Adsorbed layer on the centred rectangular lattice, with a hard core, V₄, V₅, V₆ and V₇

The infinite centred rectangular lattice consists of the integer points (x, y) with x + y even, with metric R² = x² + 2y². Each site has an occupation n = 0 or 1, and H = Σ V nᵢnⱼ, counting each pair once, with couplings labelled by symmetry class. No two particles may form a pair of class 1, 2 or 3. The particles model adatoms on the long-bridge sites of a bcc(110) face, ignoring any lower symmetry of the substrate.

class | R² | example | pairs per site
1 | 3 | (0,0) to (1,1) | 2
2 | 4 | (0,0) to (2,0) | 1
3 | 8 | (0,0) to (0,2) | 1
4 | 11 | (0,0) to (3,1) | 2
5 | 12 | (0,0) to (2,2) | 2
6 | 16 | (0,0) to (4,0) | 1
7 | 19 | (0,0) to (1,3) | 2

Bound the least energy per site E₀ at each coverage θ from 0 to close packing, for (V₄, V₅, V₆, V₇) = (20, 20, 9, −3), (3, 2, 2, −1), (6, 5, 3, 2), (8, 1, 3, 6), (12, 11, 8, 3), (20, 20, 22, 17), (5, 3, 2, 1), (10, 8, 3, 6) and (5, 2, −2, 1).

With spatial averages θ = ⟨n⟩ and P = ⟨nᵢnⱼ⟩, the energy per site is E = 2V₄P₄ + 2V₅P₅ + V₆P₆ + 2V₇P₇. An inequality that holds in every state of a small cluster can be averaged over all the cluster's symmetry images. That makes it a linear constraint on these moments in any configuration, periodic or not. Below, a, b, c, … are the values on a cluster's sites, in order, and brackets give the classes of their pairs. Coexisting domains of two structures attain the chord between their points (θ, E). Kanamori's method proves a chord to be E₀ by writing E minus the chord as a sum of nonnegative terms.

For (20, 20, 9, −3), E = 40P₄ + 40P₅ + 9P₆ − 6P₇. A search of periodic cells suggests these structures, with moments (θ, P₄, P₅, P₆, P₇):
I: the empty lattice; (0, 0, 0, 0, 0); E = 0
II: particles only where x + 2y ≡ 0 mod 7 (7-site cell); (1/7, 0, 0, 0, 1/14); E = −3/7
III: particles only where 3x − y ≡ 0 mod 12 (6-site cell); (1/6, 0, 0, 1/6, 1/12); E = 1
IV: particles only where 2x + y ≡ 0 mod 5 (5-site cell); (1/5, 1/10, 0, 0, 1/10); E = 17/5
V: particles only where 3x − y ≡ 0 mod 8 (4-site cell); (1/4, 1/8, 1/8, 0, 1/8); E = 37/4

On the triangle a (0,0), b (2,0), c (1,3) [ab excluded; ac, bc in class 7], the integer N = a+b−c has ⟨N⟩ = θ and ⟨N²⟩ = 3θ − 4P₇, so N(N−1) ≥ 0 gives L₁ = θ − 2P₇ ≥ 0.
Chord I–II is exact, as E + 3θ = 3L₁ + 40P₄ + 40P₅ + 9P₆ ≥ 0.
On the 7-site cluster a (0,0), b (2,0), c (−1,1), d (1,1), e (3,1), f (0,2), g (2,2) [ab, ac, ad, af, bd, be, bg, cd, cf, de, df, dg, eg, fg excluded; ae, bc, cg, ef in 4; ag, bf in 5; ce in 6], N = a+b+c+d+e+f+g has ⟨N⟩ = 7θ and ⟨N²⟩ = 7θ + 8P₄ + 4P₅ + 2P₆, so (N−1)(N−2) ≥ 0 gives L₂ = 1 − 7θ + 4P₄ + 2P₅ + P₆ ≥ 0.
Chord II–III is exact, as E − (60θ − 9) = 3L₁ + 9L₂ + 4P₄ + 22P₅ ≥ 0.
On a (1,−1), b (0,0), c (4,0), d (1,1) [ab, ad, bd excluded; ac, cd in 4; bc in 6], N = a+b−c+d has ⟨N⟩ = 2θ and ⟨N²⟩ = 4θ − 4P₄ − 2P₆, so N(N−1) ≥ 0 gives L₃ = θ − 2P₄ − P₆ ≥ 0.
Chord III–IV is exact, as E − (72θ − 11) = 3L₁ + 11L₂ + 2L₃ + 18P₅ ≥ 0.
Chord IV–V is exact, as E − (117θ − 20) = 3L₁ + 20L₂ + 20L₃ + 9P₆ ≥ 0.
On (−2,0), (2,0), (0,2) [ac, bc in 5; ab in 6], (a+b−c)(a+b−c−1) ≥ 0 gives L₄ = θ − 2P₅ + P₆ ≥ 0.
Also 1/4 − θ = (1/4)L₂ + (1/2)L₃ + (1/4)L₄, so V is close-packed.

So at chemical potential μ the ground state has θ = 1/7 for −3 < μ < 60, θ = 1/6 for 60 < μ < 72 and θ = 1/5 for 72 < μ < 117. A linear program at fixed θ also bounds E₀, starting from the range that the one-site moment leaves each term alone (Fréchet's inequalities). The table gives its bound at the θ of II, III, IV and V as larger clusters are admitted, and the worst gap there, relative to |E| = 37/4 of V.

θ | 1/7 | 1/6 | 1/5 | 1/4 | gap
each term alone (Fréchet) | −6/7 | −1 | −6/5 | −3/2 | 116%
plus L on ≤ 3 sites | −3/7 | −1/2 | −3/5 | −3/4 | 108%
plus L on ≤ 4 sites | −3/7 | −1/2 | −3/5 | −3/4 | 108%
plus L on ≤ 7 sites | −3/7 | 1 | 17/5 | 37/4 | 0

For (3, 2, 2, −1), E = 6P₄ + 4P₅ + 2P₆ − 2P₇. The candidates are:
I: θ = 0, E = 0
II: θ = 1/7, E = −1/7
IV: θ = 1/5, E = 2/5
V: θ = 1/4, E = 1

Chord I–II is exact, as E + θ = L₁ + 6P₄ + 4P₅ + 2P₆ ≥ 0.
Chord II–IV is exact, as E − ((19/2)θ − 3/2) = L₁ + (3/2)L₂ + P₅ + (1/2)P₆ ≥ 0.
Chord IV–V is exact, as E − (12θ − 2) = L₁ + 2L₂ + L₃ + P₆ ≥ 0.
So θ = 1/7 for −1 < μ < 19/2 and θ = 1/5 for 19/2 < μ < 12. At θ = 1/4 the linear program's bound, with Fréchet's inequalities always kept, drops from 1 to 3/4 without L₁, −1/4 without L₂ and 7/8 without L₃. No other single L matters there.

For (6, 5, 3, 2), E = 12P₄ + 10P₅ + 3P₆ + 4P₇. The candidates are:
I: θ = 0, E = 0
VI: particles only where x + 2y ≡ 0 mod 8 (8-site cell); (1/8, 0, 0, 0, 0); E = 0
II: θ = 1/7, E = 2/7
IV: θ = 1/5, E = 8/5
VII: particles only at (0,0), with periods (2,2), (2,−2) (4-site cell); (1/4, 0, 1/4, 1/4, 0); E = 13/4

Chord I–VI is exact, as E = 12P₄ + 10P₅ + 3P₆ + 4P₇ ≥ 0.
On a (1,−1), b (0,0), c (2,0), d (−1,1), e (1,1), f (3,1), g (0,2), k (2,2) [ab, ac, ae, bc, bd, be, bg, ce, cf, ck, de, dg, ef, eg, ek, fk, gk excluded; bf, cd, dk, fg in 4; ad, af, bk, cg in 5; df in 6; ag, ak in 7], N = a+b+c+d+e+f+g+k has ⟨N⟩ = 8θ and ⟨N²⟩ = 8θ + 8P₄ + 8P₅ + 2P₆ + 4P₇, so (N−1)(N−2) ≥ 0 gives L₅ = 1 − 8θ + 4P₄ + 4P₅ + P₆ + 2P₇ ≥ 0.
Chord VI–II is exact, as E − (16θ − 2) = 2L₅ + 4P₄ + 2P₅ + P₆ ≥ 0.
Chord II–IV is exact, as E − (23θ − 3) = L₂ + 2L₅ ≥ 0.
On a (1,−1), b (0,0), c (2,0), d (1,1), e (0,2), f (2,2) [ab, ac, ad, bc, bd, be, cd, cf, de, df, ef excluded; bf, ce in 5; ae, af in 7], N = a+b+c+d+e+f has ⟨N⟩ = 6θ and ⟨N²⟩ = 6θ + 4P₅ + 4P₇, so (N−1)(N−2) ≥ 0 gives L₆ = 1 − 6θ + 2P₅ + 2P₇ ≥ 0.
Chord IV–VII is exact, as E − (33θ − 5) = 3L₂ + 2L₆ ≥ 0.
So θ = 1/8 for 0 < μ < 16, θ = 1/7 for 16 < μ < 23 and θ = 1/5 for 23 < μ < 33. At θ = 1/4 the linear program's bound drops from 13/4 to 29/12 without L₂ and 11/4 without L₆. No other single L matters there.

For (8, 1, 3, 6), E = 16P₄ + 2P₅ + 3P₆ + 12P₇. The candidates are:
I: θ = 0, E = 0
VI: θ = 1/8, E = 0
VIII: particles only where 5x − y ≡ 0 mod 12 (6-site cell); (1/6, 0, 1/12, 0, 0); E = 1/6
VII: θ = 1/4, E = 5/4

Chord I–VI is exact, as E = 16P₄ + 2P₅ + 3P₆ + 12P₇ ≥ 0.
Chord VI–VIII is exact, as E − (4θ − 1/2) = (1/2)L₅ + 14P₄ + (5/2)P₆ + 11P₇ ≥ 0.
Chord VIII–VII is exact, as E − (13θ − 2) = 2L₂ + L₄ + 8P₄ + 12P₇ ≥ 0.
So θ = 1/8 for 0 < μ < 4 and θ = 1/6 for 4 < μ < 13.

For (12, 11, 8, 3), E = 24P₄ + 22P₅ + 8P₆ + 6P₇. The candidates are:
I: θ = 0, E = 0
VI: θ = 1/8, E = 0
II: θ = 1/7, E = 3/7
IV: θ = 1/5, E = 3
V: θ = 1/4, E = 13/2

Chord I–VI is exact, as E = 24P₄ + 22P₅ + 8P₆ + 6P₇ ≥ 0.
Chord VI–II is exact, as E − (24θ − 3) = 3L₅ + 12P₄ + 10P₅ + 5P₆ ≥ 0.
Chord II–IV is exact, as E − (45θ − 6) = 3L₂ + 3L₅ + 4P₅ + 2P₆ ≥ 0.
Chord IV–V is exact, as E − (70θ − 11) = 2L₁ + 6L₂ + 5L₆ + 2P₆ ≥ 0.
So θ = 1/8 for 0 < μ < 24, θ = 1/7 for 24 < μ < 45 and θ = 1/5 for 45 < μ < 70. At θ = 1/4 the linear program's bound drops from 13/2 to 5 without L₂ and 23/4 without L₆. No other single L matters there.

For (20, 20, 22, 17), E = 40P₄ + 40P₅ + 22P₆ + 34P₇. The candidates are:
I: θ = 0, E = 0
VI: θ = 1/8, E = 0
IX: particles only where x − 5y ≡ 0, 8 mod 20 (10-site cell); (1/5, 1/20, 1/10, 0, 0); E = 6
V: θ = 1/4, E = 57/4

Chord I–VI is exact, as E = 40P₄ + 40P₅ + 22P₆ + 34P₇ ≥ 0.
Chord VI–IX is exact, as E − (80θ − 10) = 10L₅ + 12P₆ + 14P₇ ≥ 0.
Chord IX–V is exact, as E − (165θ − 27) = 10L₂ + 7L₄ + 17L₆ + 5P₆ ≥ 0.
So θ = 1/8 for 0 < μ < 80 and θ = 1/5 for 80 < μ < 165. At θ = 1/4 the linear program's bound drops from 57/4 to 47/4 without L₂, 25/2 without L₄ and 10 without L₆. No other single L matters there.

For (5, 3, 2, 1), E = 10P₄ + 6P₅ + 2P₆ + 2P₇. The candidates are:
I: θ = 0, E = 0
VI: θ = 1/8, E = 0
II: θ = 1/7, E = 1/7
III: θ = 1/6, E = 1/2
VII: θ = 1/4, E = 2

Chord I–VI is exact, as E = 10P₄ + 6P₅ + 2P₆ + 2P₇ ≥ 0.
Chord VI–II is exact, as E − (8θ − 1) = L₅ + 6P₄ + 2P₅ + P₆ ≥ 0.
Chord II–III is exact, as E − (15θ − 2) = L₂ + L₅ + 2P₄ ≥ 0.
On a (−1,−1), b (1,−1), c (−2,0), d (0,0), e (2,0), f (−1,1), g (1,1), k (0,2), l (2,2), m (1,3), add these lines, whose means follow the arrows:
  −(a + b + d + e + f + g + k + l) → −8θ
  ae + bc + ef + fl → 4P₄
  ag + bf + dl + ek → 4P₅
  ak + bk + bl + em → 4P₇
  al − cm → 0, in a further class 9, with R² = 27
Over 43 allowed states the least sum is −1, so L₇ = 1 − 8θ + 4P₄ + 4P₅ + 4P₇ ≥ 0.
Chord III–VII is exact, as E − (18θ − 5/2) = 2L₂ + (1/2)L₇ ≥ 0.
So θ = 1/8 for 0 < μ < 8, θ = 1/7 for 8 < μ < 15 and θ = 1/6 for 15 < μ < 18. At θ = 1/4 the linear program's bound drops from 2 to 17/12 without L₂. No other single L matters there.

For (10, 8, 3, 6), E = 20P₄ + 16P₅ + 3P₆ + 12P₇. The candidates are:
I: θ = 0, E = 0
VI: θ = 1/8, E = 0
VIII: θ = 1/6, E = 4/3
IX: θ = 1/5, E = 13/5
VII: θ = 1/4, E = 19/4

Chord I–VI is exact, as E = 20P₄ + 16P₅ + 3P₆ + 12P₇ ≥ 0.
Chord VI–VIII is exact, as E − (32θ − 4) = 3L₅ + L₇ + 4P₄ + 2P₇ ≥ 0.
Chord VIII–IX is exact, as E − (38θ − 5) = 2L₂ + 3L₇ + P₆ ≥ 0.
Chord IX–VII is exact, as E − (43θ − 6) = 3L₂ + L₆ + 2L₇ + 2P₇ ≥ 0.
So θ = 1/8 for 0 < μ < 32, θ = 1/6 for 32 < μ < 38 and θ = 1/5 for 38 < μ < 43. At θ = 1/4 the linear program's bound drops from 19/4 to 33/8 without L₂ and 9/2 without L₆. No other single L matters there.

For (5, 2, −2, 1), E = 10P₄ + 4P₅ − 2P₆ + 2P₇. The candidates are:
I: θ = 0, E = 0
X: particles only where 2x + y ≡ 0 mod 8 (8-site cell); (1/8, 0, 0, 1/8, 0); E = −1/4
III: θ = 1/6, E = −1/6
VII: θ = 1/4, E = 1/2

Chord I–X is exact, as E + 2θ = 2L₃ + 14P₄ + 4P₅ + 2P₇ ≥ 0.
Chord X–III is exact, as E − (2θ − 1/2) = 2L₃ + (1/2)L₇ + 12P₄ + 2P₅ ≥ 0.
Chord III–VII is exact, as E − (8θ − 3/2) = L₂ + 3L₃ + (1/2)L₇ + 10P₄ ≥ 0.
So θ = 1/8 for −2 < μ < 2 and θ = 1/6 for 2 < μ < 8. At θ = 1/4 the linear program's bound drops from 1/2 to 1/4 without L₂. No other single L matters there.

The searches whose results were kept took 0.2 s, with candidate clusters and inequalities already listed.